Effective mass along ∇x from the ground state's density, in a simple cubic lattice with space group Pa3̄

In the infinite continuum, H = −∇² + (∇²√ρ)/√ρ has ground state √ρ, where

ρ = 1 − 0.15 C₁ + 0.7 C₂
C₁ = cos(2x + y) − cos(2x − y) + cyclic
C₂ = sin 2x cos y sin z + cyclic

For small k along ∇x the lowest band is φ|k|². Bound φ = m/m*, which is also a mean-field condensate's superfluid fraction at this density. “+ cyclic” adds the two images, under x → y → z → x, of all the terms before it in its sum.

Bounds and percentage ranges are rounded outwards (lower limits down, upper ones up). Percentages come from the printed numbers.

For periodic u, the state √ρ exp(iκ(x + u)) has energy κ²J, where J = ⟨ρ|∇(x + u)|²⟩ is a mean over the cell. The best u is exact to order κ², so φ = min J. Subdividing the cell proves 0.16 ≤ ρ ≤ 2.71, so φ ≥ 0.16. By Cauchy–Schwarz, any conserved current also gives a lower bound. A uniform one gives φ ≥ 1/⟨1/ρ⟩ ≥ 0.74, and straight streamlines (Leggett) the mean of each line's harmonic mean, φ ≥ 0.76. At fixed x, ρ averages to 1, so no u(x) improves on φ ≤ 1.

Any u has a residual r = ∇·ρ∇(x + u), and correcting it would lower J by exactly ⟨r (−∇·ρ∇)⁻¹ r⟩. Replacing ρ there by its extremes puts the minimum between J − R/0.16 and J − R/2.71, where R = ⟨r (−∇²)⁻¹ r⟩. These 29 waves are needed, with −∇²f = tf:

wave | t | mean square
f₁ = cos 2x sin y | 5 | 1/4
f₂ = cos x sin 2z | 5 | 1/4
f₃ = cos 2x cos y sin z | 6 | 1/8
f₄ = cos x sin 2y cos z | 6 | 1/8
f₅ = sin x sin y sin 2z | 6 | 1/8
f₆ = sin x cos y cos z | 3 | 1/8
f₇ = cos 2x sin y cos 2z | 9 | 1/8
f₈ = cos x cos 2y sin 2z | 9 | 1/8
f₉ = sin 3x cos y cos z | 11 | 1/8
f₁₀ = sin x cos 3y cos z | 11 | 1/8
f₁₁ = sin x cos y cos 3z | 11 | 1/8
f₁₂ = cos 3x sin 2z | 13 | 1/4
f₁₃ = cos 2x sin 3y | 13 | 1/4
f₁₄ = cos 3x sin 2y cos z | 14 | 1/8
f₁₅ = sin 3x sin y sin 2z | 14 | 1/8
f₁₆ = cos 2x cos 3y sin z | 14 | 1/8
f₁₇ = sin x sin 3y sin 2z | 14 | 1/8
f₁₈ = cos x sin 2y cos 3z | 14 | 1/8
f₁₉ = sin 4x | 16 | 1/2
f₂₀ = cos 3x cos 2y sin 2z | 17 | 1/8
f₂₁ = cos 2x sin 3y cos 2z | 17 | 1/8
f₂₂ = sin 3x cos 3y cos z | 19 | 1/8
f₂₃ = sin 3x cos y cos 3z | 19 | 1/8
f₂₄ = sin 4x cos 2y | 20 | 1/4
f₂₅ = sin 4x cos 2z | 20 | 1/4
f₂₆ = sin 4x sin 2y sin z | 21 | 1/8
f₂₇ = sin 3x sin 3y sin 2z | 22 | 1/8
f₂₈ = cos 3x sin 2y cos 3z | 22 | 1/8
f₂₉ = sin 4x cos 2y cos 2z | 24 | 1/8

∇x·∇C₁ = −4 f₁ − 2 f₂ and ∇x·∇C₂ = 2 f₃ + f₄ − f₅. So u = 0 has r = 0.6 f₁ + 0.3 f₂ + 1.4 f₃ + 0.7 f₄ − 0.7 f₅ and R = 0.6²×(1/4)/5 + 0.3²×(1/4)/5 + 1.4²×(1/8)/6 + 0.7²×(1/8)/6 + 0.7²×(1/8)/6 ≈ 0.08375, giving 0.476 ≤ φ ≤ 0.970, which gains nothing from below. Next vary u in f₁ and f₃.

−∇·(C₁∇f₁) = −3 f₃ + 3 f₅ − 7 f₁₅ + 7 f₁₆ − 4 f₁₉ + 5 f₂₄
−∇·(C₂∇f₁) = (1/2) f₂ − (1/4) f₆ − f₈ + (5/4) f₉ + (5/4) f₁₀ + (3/2) f₁₂ − 2 f₂₀ − (9/4) f₂₂ + (5/2) f₂₆
−∇·(C₁∇f₃) = −(3/2) f₁ + f₆ + (5/2) f₇ − 3 f₉ − 3 f₁₁ − (7/2) f₁₃ + (9/2) f₂₁ + 5 f₂₃ − (11/2) f₂₆
−∇·(C₂∇f₃) = (3/8) f₄ − (3/8) f₅ + (7/8) f₁₄ + (7/8) f₁₅ − (7/8) f₁₇ − (7/8) f₁₈ + f₁₉ + (5/4) f₂₄ − (5/4) f₂₅ + (11/8) f₂₇ − (11/8) f₂₈ − (3/2) f₂₉

With coefficients c₁ and c₃, J = 1 − 0.3 c₁ − 0.35 c₃ + 1.25 c₁² + 0.1125 c₁c₃ + 0.75 c₃². Near its minimum, u = 0.11 f₁ + 0.23 f₃ has J ≈ 0.944 and
r = −0.00175 f₁ + 0.2615 f₂ − 0.0295 f₃ + 0.639625 f₄ − 0.590125 f₅ + 0.05375 f₆ + 0.08625 f₇ + 0.077 f₈ − 0.19975 f₉ − 0.09625 f₁₀ − 0.1035 f₁₁ − 0.1155 f₁₂ − 0.12075 f₁₃ − 0.140875 f₁₄ − 0.256375 f₁₅ + 0.1155 f₁₆ + 0.140875 f₁₇ + 0.140875 f₁₈ − 0.227 f₁₉ + 0.154 f₂₀ + 0.15525 f₂₁ + 0.17325 f₂₂ + 0.1725 f₂₃ − 0.11875 f₂₄ + 0.20125 f₂₅ − 0.38225 f₂₆ − 0.221375 f₂₇ + 0.221375 f₂₈ + 0.2415 f₂₉.
Then R ≈ 0.0267 (its largest parts being 32% from f₄, 27% from f₅ and 13% from f₂), so 0.77 ≤ φ ≤ 0.94. The best u has the symmetry of ∇x·∇ρ, and all such waves up to a cutoff give:

symmetrized waves in u | J ≤ | φ ≥ | φ ≤ | width/(1 − φ) | time
10 with t ≤ 6 | 0.924 | 0.855 | 0.920 | 74% | 1 ms
22 with t ≤ 12 | 0.923 | 0.864 | 0.919 | 63% | 2 ms
49 with t ≤ 20 | 0.916 | 0.899 | 0.915 | 18% | 2 ms
111 with t ≤ 35 | 0.9134 | 0.9086 | 0.9131 | 5.1% | 5 ms
250 with t ≤ 61 | 0.91255 | 0.91173 | 0.91251 | 0.89% | 6 ms
467 with t ≤ 91 | 0.91241 | 0.91224 | 0.91240 | 0.18% | 15 ms

So 1.09601 ≤ m*/m ≤ 1.09621. Second order in ρ − 1 gives 1 − 0.08375, which is provably too high, by 4.3% to 4.6% of 1 − φ.

Changing the modulation gives:

ρ | second order | certified φ
1 − 0.075 C₁ + 0.35 C₂ | 0.9791 | [0.9793, 0.9794]
1 + 0.075 C₁ − 0.35 C₂ | 0.9791 | [0.9765, 0.9766]
1 + 0.7 C₂ | 0.9388 | [0.9356, 0.9357]
1 − 0.15 C₁ | 0.9775 | [0.9764, 0.9765]